Two strictly correlated electrons in an exponential dot with a dome-shaped core

In the continuous plane, two electrons have a density ρ that is the sum of a part ∝ (1 − r²/4)^(3/2) for r < 2, holding 1.5, and a part ∝ exp(−0.4r), holding 0.5. Pairs at distance d repel with w = exp(−d/5)/d. V is the least mean repulsion of any plan, a joint distribution of the two positions with density ρ.

Bounds on the repulsion are rounded outwards (lower ones down, upper ones up). Gaps come from the printed numbers.

The distance is at most r₁ + r₂, with equality on opposite sides of the centre. Its mean is therefore at most ∫rρ ≈ 1.5·0.9817 + 0.5·5 ≈ 3.973, and as w is falling and convex, V ≥ w(∫rρ) ≥ 0.113. Convexity also makes it best to match small radii with large ones, since swapping partners brings two distances closer together whenever one pair has both larger radii. With N(r) the mean number within r, the optimal plan has N(r₁) = t and N(r₂) = 2 − t, for t uniform in (0, 1). The two radii meet at r = 1.16.

To bound its energy, cut t into K equal slices. Since w is convex, a pair's mean repulsion in a slice is at least w at its mean distance (Jensen), and at most the chord of w there, drawn across all distances that the positions' ranges allow (w at the least, if they are unbounded). For K = 5, with the chords from unrounded radii:
t | inner radius | outer radius | mean distance | repulsion ≥ | ≤
0 to 0.2 | 0 to 0.462 | 5.06 to ∞ | 0.306 + 8.38 | 0.020 | 0.072
0.2 to 0.4 | 0.462 to 0.669 | 2.06 to 5.06 | 0.570 + 3.48 | 0.109 | 0.152
0.4 to 0.6 | 0.669 to 0.841 | 1.53 to 2.06 | 0.756 + 1.70 | 0.249 | 0.257
0.6 to 0.8 | 0.841 to 1.00 | 1.33 to 1.53 | 0.9208 + 1.426 | 0.266 | 0.269
0.8 to 1 | 1.00 to 1.16 | 1.16 to 1.33 | 1.079 + 1.242 | 0.270 | 0.273

Averaging over the slices, with the last upper bound standing for V in gap/V:
K | V ≥ | V ≤ | gap/V | time
1 | 0.113 | 0.685 | 306% | <0.01 s
2 | 0.162 | 0.355 | 103% | <0.01 s
5 | 0.1828 | 0.2046 | 12% | 0.01 s
20 | 0.18656 | 0.18791 | 0.72% | 0.03 s
100 | 0.186821 | 0.186884 | 0.034% | 0.2 s
500 | 0.1868341 | 0.1868372 | 0.0017% | 0.8 s

The dual certificate is the Kantorovich potential u, with u′(r) = w′(r + f), where f is the partner's radius, and u(∞) = 0. Then u(r₁) + u(r₂) − w(d) is greatest on the plan, where it equals 0.459, so V = ∫ρu − 0.459. Uncertified values:
r | N(r) | f | w(r + f) | u(r) | u(f)
0.1 | 0.010 | 14.7 | 0.004 | 0.459 | 0.004
0.23 | 0.051 | 9.66 | 0.014 | 0.459 | 0.014
0.4 | 0.151 | 6.07 | 0.042 | 0.458 | 0.044
0.57 | 0.297 | 3.48 | 0.110 | 0.453 | 0.117
0.71 | 0.446 | 1.79 | 0.243 | 0.440 | 0.262
0.84 | 0.599 | 1.535 | 0.262 | 0.419 | 0.302
0.96 | 0.749 | 1.38 | 0.268 | 0.399 | 0.328
1.1 | 0.927 | 1.22 | 0.271 | 0.376 | 0.355
1.2 | 1.051 | 1.12 | 0.271 | 0.358 | 0.372
1.4 | 1.276 | 0.940 | 0.268 | 0.324 | 0.403
2.1 | 1.603 | 0.666 | 0.208 | 0.222 | 0.445
6.1 | 1.850 | 0.398 | 0.042 | 0.044 | 0.458